Testing a 2-RDM bound against second-order perturbation theory: three lone pairs of ArCl⁺ at 2.85 Å

ArCl⁺, with its nuclei 2.85 Å apart along z. We keep 6 electrons in 6 localized RHF/cc-pVDZ orbitals, and freeze the other 28. Filled in the mean field: 1 = pz(Ar), 2 = px(Ar), 3 = py(Ar). Empty: 4 = outer dxy(Ar), 5 = outer dxz(Ar), 6 = outer dyz(Ar). Outer orbitals lie beyond the valence shells.

H = Σ h_pq E_pq + ½ Σ (pq|rs)(E_pq E_rs − δ_qr E_ps), where E_pq = a_p†a_q + b_p†b_q, and a and b annihilate up and down electrons. Our bounds are for this finite model, defined by these rounded integrals, with h_pq = h_qp, (pq|rs) = (qp|rs) = (rs|pq) and all others zero. All energies are in millihartree.
h11 = −3311, h22 = −3433, h33 = −3433, h44 = −2323, h55 = −2330, h66 = −2330, h25 = 20, h36 = 20
(11|11) = 533, (11|22) = 501, (11|33) = 501, (11|44) = 510, (11|55) = 559, (11|66) = 559, (22|22) = 600, (22|33) = 533, (22|44) = 597, (22|55) = 596, (22|66) = 542, (33|33) = 600, (33|44) = 597, (33|55) = 542, (33|66) = 596, (44|44) = 661, (44|55) = 592, (44|66) = 592, (55|55) = 659, (55|66) = 591, (66|66) = 659
(12|12) = 30, (13|13) = 30, (14|14) = 14, (15|15) = 91, (16|16) = 91, (23|23) = 33, (24|24) = 101, (25|25) = 101, (26|26) = 15, (34|34) = 101, (35|35) = 15, (36|36) = 101, (45|45) = 34, (46|46) = 34, (56|56) = 34
(11|25) = −5, (11|36) = −5, (22|25) = −5, (22|36) = −5, (33|25) = −5, (33|36) = −5, (44|25) = −7, (44|36) = −7, (55|25) = −12, (55|36) = −10, (66|25) = −10, (66|36) = −12
(12|15) = −5, (12|34) = −4, (12|46) = 26, (13|16) = −5, (13|24) = −4, (13|45) = 26, (14|23) = −2, (14|26) = 14, (14|35) = 14, (14|56) = −3, (15|34) = 68, (15|46) = −4, (16|24) = 68, (16|45) = −4, (23|56) = 27, (24|45) = −3, (25|36) = 71, (26|35) = 15, (26|56) = −1, (34|46) = −3, (35|56) = −1

To see why a bound on the energy E of the lowest singlet is loose, we weaken the correlation. Let F = Σ ε_p n_p, where ε is the diagonal of the Fock matrix, and replace H by F + λ(H − F). Does the bound get the energy right to second order in λ, and which conditions make it do so? The variational 2-RDM (two-electron reduced density matrix) lower bound, or bootstrap, is a semidefinite program. Its unknowns are the one- and two-body moments (expectation values), and it minimizes ⟨H⟩ under conditions that the true state meets. The moments that it finds, the minimizer, need not be those of any state. They can be taken real, and averaged over spin rotations and the changes of orbitals' signs that leave H unchanged. We start with the sum rules ⟨N⟩ = 6, ⟨E_pq N⟩ = 6⟨E_pq⟩ and ⟨S²⟩ = 0, and with ⟨O†O⟩ ≥ 0 for every O that removes two electrons (the P condition), adds two (Q) or moves one (G). At each step we try further conditions, shortlist them by their results, and from that list keep the cheapest that gains at least two thirds as much as the best, as λ → 0 when we aim at weak coupling and otherwise at λ = 1.

For orbital 1, say, α1 = a1†a1, β1 = b1†b1, α1′ = 1 − α1, n1 = E11, m1 = 2 − n1, S1 is its spin, and z1, s1 and d1 project on zero, single and double occupation. A configuration lists the number of electrons in each orbital. The upper bound comes from a trial state, here the lowest singlet eigenvector, at −12705.884. Its main configurations, with their weights rounded down, are 222000 98.5%, 211011 0.22%, 121110 0.20%, 112101 0.20%, 202020 0.14%, 220002 0.14%. Numbers are computed in floating point unless they are called proved. Proved bounds are rounded outwards. Unproved energies and gains can be off by 1 in their last digit, as we round them so that they add up. Working uses the printed numbers, an expectation value given without working uses the unrounded moments, and a 0 may be a small number rounded.

The ε_p = h_pp + Σ_i [2(pp|ii) − (pi|pi)], summed over filled i, are −834, −828, −828, 869, 857 and 857. The mean-field determinant has ⟨H⟩ = −12667.
Second-order perturbation theory lowers the energy by λ² times the sum over excitations of a squared matrix element divided by the rise in F. That is 4(71² − 71·15 + 15²)/3370 ≈ 4.99 for 23→56, 4(14² − 14·68 + 68²)/3388 ≈ 4.57 for 12→46, 4(14² − 14·68 + 68²)/3388 ≈ 4.57 for 13→45, 101²/3370 ≈ 3.03 for 22→55, 101²/3370 ≈ 3.03 for 33→66, 101²/3394 ≈ 3.01 for 22→44, 101²/3394 ≈ 3.01 for 33→44, 91²/3382 ≈ 2.45 for 11→55 and 2.64 for the rest, which add up to 31.30.

At λ = 1, ½ and ¼, the lowest singlet's energy less the determinant's, divided by λ², is −38.884, −34.724 and −32.920. The gaps that P, Q and G leave, divided by λ², are 11.101, 9.766 and 9.294. Their limit as λ → 0 comes from another semidefinite program, for the first- and second-order changes in the moments, and is 8.905. It isn't zero, so P, Q and G get even the second-order energy wrong.

Step 1. We aim at weak coupling, and look at λ = ¼, with the lowest eigenvector there as the trial state. We show a few of the moments, rounded, in units of 10⁻⁵. We mostly pick ones that differ a lot from the trial state's, or that a test below depends on.
moment | meaning | trial state | minimizer
m2n4 | holes in px(Ar) times electrons in outer dxy(Ar) | 34 | 78
m3n4 | holes in py(Ar) times electrons in outer dxy(Ar) | 34 | 78
n4n5 | electrons in outer dxy(Ar) times electrons in outer dxz(Ar) | 9 | 58
n4n6 | electrons in outer dxy(Ar) times electrons in outer dyz(Ar) | 9 | 58
E54² | a pair from outer dxy(Ar) to outer dxz(Ar) | 16 | 20
E51E43 | electrons from pz(Ar) to outer dxz(Ar) and from py(Ar) to outer dxy(Ar) | −1885 | −2597
E61E42 | electrons from pz(Ar) to outer dyz(Ar) and from px(Ar) to outer dxy(Ar) | −1885 | −2597
Against the trial state, the minimizer changes the terms of H that move no electrons by +0.58. Among the others, it saves most on moving two electrons from pz(Ar) and px(Ar) to outer dxy(Ar) and outer dyz(Ar) (−0.27), then two electrons from pz(Ar) and py(Ar) to outer dxy(Ar) and outer dxz(Ar) (−0.27), then two electrons from px(Ar) and py(Ar) to outer dxz(Ar) and outer dyz(Ar) (−0.26).
With K = n4 + n5 + n6 electrons excited, ⟨K(K − 1)⟩/⟨K⟩ would be 1 for double excitations alone. It is 1.00 in the trial state and 2.66 in the minimizer, whose excitations come in larger bunches.

To leading order, a double excitation's probability is the square of its amplitude, the moment that moves two electrons from given filled to given empty spin orbitals. So the sum of those squares, divided by half the number of excited electrons, should be at most 1 to that order. It is 1.000 in the trial state and 1.344 in the minimizer, which gets more amplitude than it pays for in excited electrons.

To find the numbered tests, we scan thousands of simple inequalities at the minimizer, and pick a few that it breaks, favouring short ones with a large estimated gain.

(1) An orbital that is empty or doubly occupied acts as a spin ½ (Anderson's pseudospin), which adding a pair flips. W = ¼[(n4 − 1)(n5 − 1) + (E45² + E54²)] is a product of the pseudospins of outer dxy(Ar) and outer dxz(Ar). It is ¼ or −¾ if neither is singly occupied, and otherwise 0. So W ≤ ¼(1 − s5).
⟨¼(1 − s5) − W⟩ = ⟨¼ n4 + ½ d5 − ¼ n4n5 − ½ E54²⟩ = ¼(55) + ½(16) − ¼(58) − ½(20) = −2.75, which is impossible. The trial state gives 6.3.

(2) An odd number of electrons in px(Ar), py(Ar) and outer dxy(Ar) leaves a net spin. With Y = m2 + m3 − n4 − 1 and T = S2 + S3 + S4, Y + 2Tz is odd, so its square is at least 1, and averaging over rotations gives 3Y² + 4T² ≥ 3.
⟨Y²⟩ = ⟨1 − m2 − m3 + 3 n4 + 2 z2 + 2 z3 + 2 d4 + 2 m2m3 − 2 m2n4 − 2 m3n4⟩ = 100000 − 56 − 56 + 3(55) + 2(17) + 2(17) + 2(16) + 2(57) − 2(78) − 2(78) = 99955
⟨T²⟩ = ⟨¾ s2 + ¾ s3 + ¾ s4 + 2 S2·S3 + 2 S2·S4 + 2 S3·S4⟩ = ¾(22) + ¾(22) + ¾(22) + 2(−1) + 2(−11) + 2(−11) = 3.5
⟨3Y² + 4T² − 3⟩ = 3(99955) + 4(3.5) − 300000 = −121, which is impossible. The trial state gives 54.

Erdahl's T1 condition is ⟨O†O + OO†⟩ ≥ 0 for any sum O of products of three annihilators. The three-body terms cancel. T2 is like T1, but for products of a creator followed by two annihilators. T2′ extends T2 by letting each of its two squares add its own single annihilators, on any of the same orbitals, to O. Three sets in braces give the orbitals for each of O's three factors. Doublet or quartet limits O to that spin. We can ask that a few orbitals have a positive reduced density matrix, with only the electron numbers and spins that the other orbitals can complete. Its higher moments are new unknowns, shared with any other condition on those orbitals.
A condition's cost is its number of Lagrange multipliers: one for an equation or inequality, and r(r + 1)/2 for each spin block with r rows, which makes 2034 for P, Q and G.
Several candidates are chosen in advance, with each factor on all the filled or all the empty orbitals. They include two blocks of T2′ that we already expect, together, to get the second order right. To search for good orbitals for another condition, we estimate the gains of many choices at the λ that we look at, solve with up to three of the most promising, and list the best at that λ. Other candidates may just take the orbitals of a numbered test. In all we solve with 21 conditions, and list 13.
condition | cost | gap/λ² at 1 | at ½ | at ¼ | as λ → 0
(2) for every choice of orbitals | 20 | 6.135 | 5.659 | 5.508 | 5.387
(1) for every choice of orbitals | 30 | 11.034 | 9.690 | 9.217 | 8.828
density matrix of {2,3,4} | 105 | 9.656 | 8.632 | 8.244 | 7.915
T2′ on {2,6}†{2,6}{3,5} | 336 | 10.037 | 8.928 | 8.514 | 8.162
T1 on {1,2,3}{1,2,3}{4,5,6} | 423 | 4.196 | 3.639 | 3.446 | 3.290
T2 on {4,5,6}†{1,2,3}{1,2,3} | 423 | 11.101 | 9.766 | 9.294 | 8.905
T2 on {1,3,4,5}†{1,4}{3,5} | 664 | 9.239 | 8.370 | 8.036 | 7.745
T1 on {2,3,4}{2,3,4,5}{3,4,5,6} | 685 | 4.933 | 4.464 | 4.320 | 4.208
T2′ on {1,2,3}†{4,5,6}{4,5,6} | 825 | 1.835 | 0.689 | 0.307 | 0.029
T2′ on {4,5,6}†{1,2,3}{1,2,3} | 825 | 1.839 | 0.690 | 0.305 | 0.013
T2′ on {1,2,3}†{4,5,6}{4,5,6} plus T2′ on {4,5,6}†{1,2,3}{1,2,3} | 1650 | 1.834 | 0.684 | 0.299 | 0.000
T2 on {4,5,6}†{1,2,3}{4,5,6} | 1863 | 6.623 | 5.711 | 5.401 | 5.145
doublet T1 | 2485 | 1.917 | 1.651 | 1.577 | 1.527
The cheapest that gets the second order right, to these digits, is T2′ on {1,2,3}†{4,5,6}{4,5,6} plus T2′ on {4,5,6}†{1,2,3}{1,2,3}. We keep T2′ on {4,5,6}†{1,2,3}{1,2,3}.

Step 2. We aim at full strength, and look at λ = 1. The unit is now 10⁻⁴.
moment | meaning | trial state | minimizer
d4 | outer dxy(Ar) doubly occupied | 28 | 49
m2n4 | holes in px(Ar) times electrons in outer dxy(Ar) | 77 | 168
m3n4 | holes in py(Ar) times electrons in outer dxy(Ar) | 77 | 168
m3n6 | holes in py(Ar) times electrons in outer dyz(Ar) | 80 | 159
E42² | a pair from px(Ar) to outer dxy(Ar) | −746 | −797
Against the trial state, the minimizer changes the terms of H that move no electrons by +2.99. Among the others, it saves most on moving a pair from px(Ar) to outer dxy(Ar) (−0.51), then a pair from py(Ar) to outer dxy(Ar) (−0.51), then a pair from pz(Ar) to outer dxz(Ar) (−0.50).
⟨K(K − 1)⟩/⟨K⟩ is 2.38, against 1.01 in the trial state.

(3) The spin of pz(Ar) can couple to outer dxy(Ar) only while that holds one electron, and S1·S4 is −¾ in a singlet and ¼ in a triplet. So S1·S4 ≤ ¼ s4.
⟨¼ s4 − S1·S4⟩ = ¼(9) − 8 = −5.75, which is impossible. The trial state gives 2.7.

(4) An odd number of electrons in pz(Ar), px(Ar) and py(Ar) leaves a net spin. With Y = m1 − m2 + m3 − 2 n6 + 1 and T = S1 + S2 + S3, Y + 2Tz is odd, so 3Y² + 4T² ≥ 3.
⟨Y²⟩ = ⟨1 + 3 m1 − m2 + 3 m3 + 2 z1 + 2 z2 + 2 z3 + 8 d6 − 2 m1m2 + 2 m1m3 − 4 m1n6 − 2 m2m3 + 4 m2n6 − 4 m3n6⟩ = 10000 + 3(88) − 112 + 3(112) + 2(31) + 2(45) + 2(45) + 8(39) − 2(78) + 2(78) − 4(129) − 2(95) + 4(48) − 4(159) = 9892
⟨T²⟩ = ⟨¾ s1 + ¾ s2 + ¾ s3 + 2 S1·S2 + 2 S1·S3 + 2 S2·S3⟩ = ¾(27) + ¾(22) + ¾(22) + 2(−6) + 2(−6) + 2(−12) = 5.25
⟨3Y² + 4T² − 3⟩ = 3(9892) + 4(5.25) − 30000 = −303, which is impossible. The trial state gives 1374.

Braces limit O to some orbitals.
We solve with 14 conditions, and list 8.
condition | cost | gap/λ² at 1 | at ½ | at ¼ | as λ → 0
(3) for every choice of orbitals | 30 | 1.815 | 0.683 | 0.301 | 0.013
quartet T2 on {1,2,4,6} | 300 | 1.752 | 0.653 | 0.287 | 0.012
T1 on {1,2,3}{1,2,3}{4,5,6} | 423 | 0.812 | 0.299 | 0.132 | 0.012
T2′ on {1,2,3}†{4,5,6}{4,5,6} | 825 | 1.834 | 0.684 | 0.299 | 0.000
T2 on {2,3,5}†{1,4}{3,5,6} | 837 | 1.538 | 0.567 | 0.247 | 0.013
density matrix of {1,2,3,6} | 860 | 1.674 | 0.631 | 0.279 | 0.011
T1 on {2,3,4,5,6} | 875 | 0.957 | 0.353 | 0.157 | 0.013
T2 on {4,5,6}†{1,2,3}{4,5,6} | 1863 | 1.146 | 0.426 | 0.190 | 0.013
The cheapest that gets the second order right, to these digits, is T2′ on {1,2,3}†{4,5,6}{4,5,6}. We keep T1 on {1,2,3}{1,2,3}{4,5,6}.

Step 3. We aim at full strength, and look at λ = 1.
moment | meaning | trial state | minimizer
m1m3 | holes in pz(Ar) times holes in py(Ar) | 21 | 74
m1n5 | holes in pz(Ar) times electrons in outer dxz(Ar) | 64 | 105
m2m3 | holes in px(Ar) times holes in py(Ar) | 23 | 78
S2·S6 | spin correlation of px(Ar) and outer dyz(Ar) | 8 | −7
E61E42 | electrons from pz(Ar) to outer dyz(Ar) and from px(Ar) to outer dxy(Ar) | −864 | −898
Against the trial state, the minimizer changes the terms of H that move no electrons by +1.49. Among the others, it saves most on moving two electrons from pz(Ar) and px(Ar) to outer dxy(Ar) and outer dyz(Ar) (−0.44), then two electrons from pz(Ar) and py(Ar) to outer dxy(Ar) and outer dxz(Ar) (−0.44), then two electrons from px(Ar) and py(Ar) to outer dxz(Ar) and outer dyz(Ar) (−0.31).
⟨K(K − 1)⟩/⟨K⟩ is 2.12, against 1.01 in the trial state.

(5) This tests the amplitude for moving two electrons from px(Ar) and outer dxz(Ar) to py(Ar) and outer dyz(Ar) with the T2 operators u = b3†a1a5, v = b2†a1a6 and w = b1†a3a5, writing (u,v) for ⟨u†v + vu†⟩.
(u,u) = ⟨α1β3′α5 + α1′β3α5′⟩ = ⟨½ m1 − ¼ m1m3 − ¼ m1n5 + ¼ m3n5 + ⅓ S1·S3 + ⅓ S1·S5 + ⅓ S3·S5⟩ = ½(79) − ¼(74) − ¼(105) + ¼(72) + ⅓(1) + ⅓(−13) + ⅓(−7) ≈ 6.4
(v,v) = ⟨α1β2′α6 + α1′β2α6′⟩ = ⟨½ m1 − ¼ m1m2 − ¼ m1n6 + ¼ m2n6 + ⅓ S1·S2 + ⅓ S1·S6 + ⅓ S2·S6⟩ = ½(79) − ¼(74) − ¼(105) + ¼(72) + ⅓(1) + ⅓(−13) + ⅓(−7) ≈ 6.4
(w,w) = ⟨β1′α3α5 + β1α3′α5′⟩ = ⟨½ m3 − ¼ m1m3 + ¼ m1n5 − ¼ m3n5 + ⅓ S1·S3 + ⅓ S1·S5 + ⅓ S3·S5⟩ = ½(109) − ¼(74) + ¼(105) − ¼(72) + ⅓(1) + ⅓(−13) + ⅓(−7) ≈ 38
(u,v) = ⟨−a6†b3†b2a5⟩ = ⟨−⅓ E32E65 − ⅙ E62E35⟩ = −⅓(−20) − ⅙(−20) = 10
(u,w) = ⟨−a3†b3†b1a1⟩ = ⟨−½ E31²⟩ = −½(28) = −14
(v,w) = 0
For O = 3u − 2v + w, (O,O) = 9(6.4) + 4(6.4) + 38 − 12(10) + 6(−14) − 4(0) ≈ −83, which is impossible. The trial state gives 207.

We solve with 9 conditions, and list 6.
condition | cost | gap/λ² at 1 | at ½ | at ¼ | as λ → 0
(5) with any coefficients | 6 | 0.797 | 0.292 | 0.128 | 0.012
quartet T1 | 210 | 0.654 | 0.221 | 0.094 | 0.011
T1 on {1,2,3}{4,5,6}{4,5,6} | 423 | 0.791 | 0.289 | 0.127 | 0.011
T2′ on {1,2,3}†{4,5,6}{4,5,6} | 825 | 0.800 | 0.292 | 0.127 | 0.000
T2 on {2,3,5,6}†{1,4}{3,5,6} | 1476 | 0.710 | 0.254 | 0.110 | 0.011
quartet T2 on {1,2,3,6}†{1,3,4,5,6}{2,3,4,5,6} | 1830 | 0.541 | 0.194 | 0.085 | 0.007
The cheapest that gets the second order right, to these digits, is T2′ on {1,2,3}†{4,5,6}{4,5,6}. We keep quartet T2 on {1,2,3,6}†{1,3,4,5,6}{2,3,4,5,6}.

Step 4. We aim at full strength, and look at λ = 1.
moment | meaning | trial state | minimizer
m2m3 | holes in px(Ar) times holes in py(Ar) | 23 | 89
n4n5 | electrons in outer dxy(Ar) times electrons in outer dxz(Ar) | 21 | 78
n4n6 | electrons in outer dxy(Ar) times electrons in outer dyz(Ar) | 21 | 71
E51E43 | electrons from pz(Ar) to outer dxz(Ar) and from py(Ar) to outer dxy(Ar) | −864 | −891
E61E42 | electrons from pz(Ar) to outer dyz(Ar) and from px(Ar) to outer dxy(Ar) | −864 | −890
Against the trial state, the minimizer changes the terms of H that move no electrons by +0.99. Among the others, it saves most on moving two electrons from pz(Ar) and py(Ar) to outer dxy(Ar) and outer dxz(Ar) (−0.33), then two electrons from pz(Ar) and px(Ar) to outer dxy(Ar) and outer dyz(Ar) (−0.33), then two electrons from px(Ar) and py(Ar) to outer dxz(Ar) and outer dyz(Ar) (−0.23).
⟨K(K − 1)⟩/⟨K⟩ is 2.11, against 1.01 in the trial state.

We solve with 8 conditions, and list 5.
condition | cost | gap/λ² at 1 | at ½ | at ¼ | as λ → 0
quartet T2 on {1,2,3,4,5} | 1275 | 0.389 | 0.139 | 0.062 | 0.006
T2 on {4,5,6}†{1,2,3}{4,5,6} | 1863 | 0.535 | 0.193 | 0.085 | 0.007
T2 on {1,2,3}†{1,2,3}{4,5,6} | 1863 | 0.540 | 0.194 | 0.085 | 0.006
T2 on {1,3,4,5}†{2,6}{1,3,4,5} | 2608 | 0.431 | 0.154 | 0.068 | 0.006
all of T1 | 2695 | 0.177 | 0.053 | 0.022 | 0.003
We keep all of T1.

At λ = 1 the gap is now 0.177, and the error in the second-order energy has gone from 8.905 to 0.003. Leaving out each addition in turn would lose 0.900, 0.000, 0.023 and 0.364 at λ = 1. For comparison, P, Q and G would leave 1.471 with all of T1 at a cost of 2695, or 0.046 with all of T2′ at a cost of 30201.

For the conditions that we kept, the Lagrange multipliers write H as a constant plus terms with nonnegative expectation values (a sum-of-squares certificate, too long to print). Rounding them and the trial state, checking in exact arithmetic and rounding the result outwards proves −12706.062 ≤ E ≤ −12705.884.
Evaluating the certificate in the trial state shows where the remaining gap is, rounded so as to add up: 0.004 in P, 0.003 in Q, 0.043 in G, 0.006 in T2′ on {4,5,6}†{1,2,3}{1,2,3}, 0.051 in quartet T2 on {1,2,3,6}†{1,3,4,5,6}{2,3,4,5,6} and 0.070 in all of T1. The other condition has under 0.001.